The vorticity at which a superconducting disc nucleates in a non-uniform field

The linearized Ginzburg–Landau operator H = (−i∇ − A)² acts on the continuum disc r < 1, with ∂ψ/∂r = −½ψ at r = 1. The field is B = 8r², plus a line of 0.5 flux quanta at the centre, where ψ vanishes, so A_φ = 0.5/r + 2r³. Which angular factor e^(imφ) has the lowest level E, and what is E?

Bounds are rounded outwards (lower ones down, upper ones up). Gaps come from the printed numbers.

The enclosed flux is Φ = 0.5 + 2r⁴ quanta, and sector m has the potential (m − Φ)²/r². Since 0.5 ≤ Φ ≤ 2.5, any m < 0 or m > 3 has a higher potential everywhere than the nearer of those two, and can't be lowest. Put x = r² and write the radial function as r^|m − 0.5| f(x). For f > 0 obeying the boundary conditions, a sector's lowest level lies within the range of Hf/f (Barta). When its numerator and denominator are expanded in x^j(1 − x)^(n − j), with n the larger degree, Hf/f is a weighted mean of the ratios of their coefficients. Numerical solutions suggest separating the sectors at 3.7.

m = 1: Hf = −4x f″ − 6f′ − (2x − 4x³)f, with f′(1) = −½f(1).
  f = 7 − 4x + x², f′ = −4 + 2x,
  Hf/f = (24 − 34x + 8x² + 26x³ − 16x⁴ + 4x⁵)/(7 − 4x + x²).
The ratios are 24/7 ≈ 3.43, 86/31 ≈ 2.77, 112/55 ≈ 2.04, 86/49 ≈ 1.76, 44/22 ≈ 2.00, 12/4 ≈ 3.00, all below 3.7.

m = 0: Hf = −4x f″ − 6f′ + (2x + 4x³)f, with f′(1) = −½f(1).
  f = 4 − 3x + x², f′ = −3 + 2x,
  Hf/f = (18 − 12x − 6x² + 18x³ − 12x⁴ + 4x⁵)/(4 − 3x + x²).
The ratios are 18/4 ≈ 4.50, 78/17 ≈ 4.59, 126/29 ≈ 4.34, 108/25 ≈ 4.32, 48/11 ≈ 4.36, 10/2 ≈ 5.00, all above 3.7.

m = 2: Hf = −4x f″ − 10f′ − (6x − 4x³)f, with f′(1) = −f(1).
  f = 5 − 4x + x², f′ = −4 + 2x,
  Hf/f = (40 − 58x + 24x² + 14x³ − 16x⁴ + 4x⁵)/(5 − 4x + x²).
The ratios are 40/5 ≈ 8.00, 142/21 ≈ 6.76, 192/35 ≈ 5.49, 138/29 ≈ 4.76, 52/12 ≈ 4.33, 8/2 ≈ 4.00, all above 3.7.

m = 3: Hf = −4x f″ − 14f′ − (10x − 4x³)f, with f′(1) = −(3/2)f(1).
  f = 5 − 3x, f′ = −3,
  Hf/f = (42 − 50x + 30x² + 20x³ − 12x⁴)/(5 − 3x).
The ratios are 42/5 ≈ 8.40, 118/17 ≈ 6.94, 132/21 ≈ 6.29, 98/11 ≈ 8.91, 30/2 ≈ 15.00, all above 3.7.

So the ground state has m = 1. Polynomials fitted to flatten Hf/f about the numerical energies, checked exactly, for it and for m = 0, which lies about 2.05 higher:
degree | E ≥ | E ≤ | m = 0 level ≥ | ≤ | E's gap/splitting | seconds
3 | 2.421 | 2.487 | 4.44 | 4.56 | 0.032 | 0.01
4 | 2.444 | 2.470 | 4.498 | 4.514 | 0.013 | 0.02
6 | 2.45679 | 2.45731 | 4.50663 | 4.50679 | 2.5e-4 | 0.03
8 | 2.4570495 | 2.4570521 | 4.5067122 | 4.5067141 | 1.3e-6 | 0.03

The candidate sectors' lowest levels are about 4.507 (m = 0), 2.457 (m = 1), 5.144 (m = 2) and 9.758 (m = 3).

The lowest sector as B is scaled, with the flux line fixed:
factor | m | lower | upper
0.3 | 1 | 2.2419 | 2.2420
0.55 | 1 | 2.2016 | 2.2017
0.85 | 1 | 2.3267 | 2.3268
1 | 1 | 2.4570 | 2.4571
1.1 | 1 | 2.5676 | 2.5677
So E is lower at factor 0.55 than at 0.3, although the field is stronger.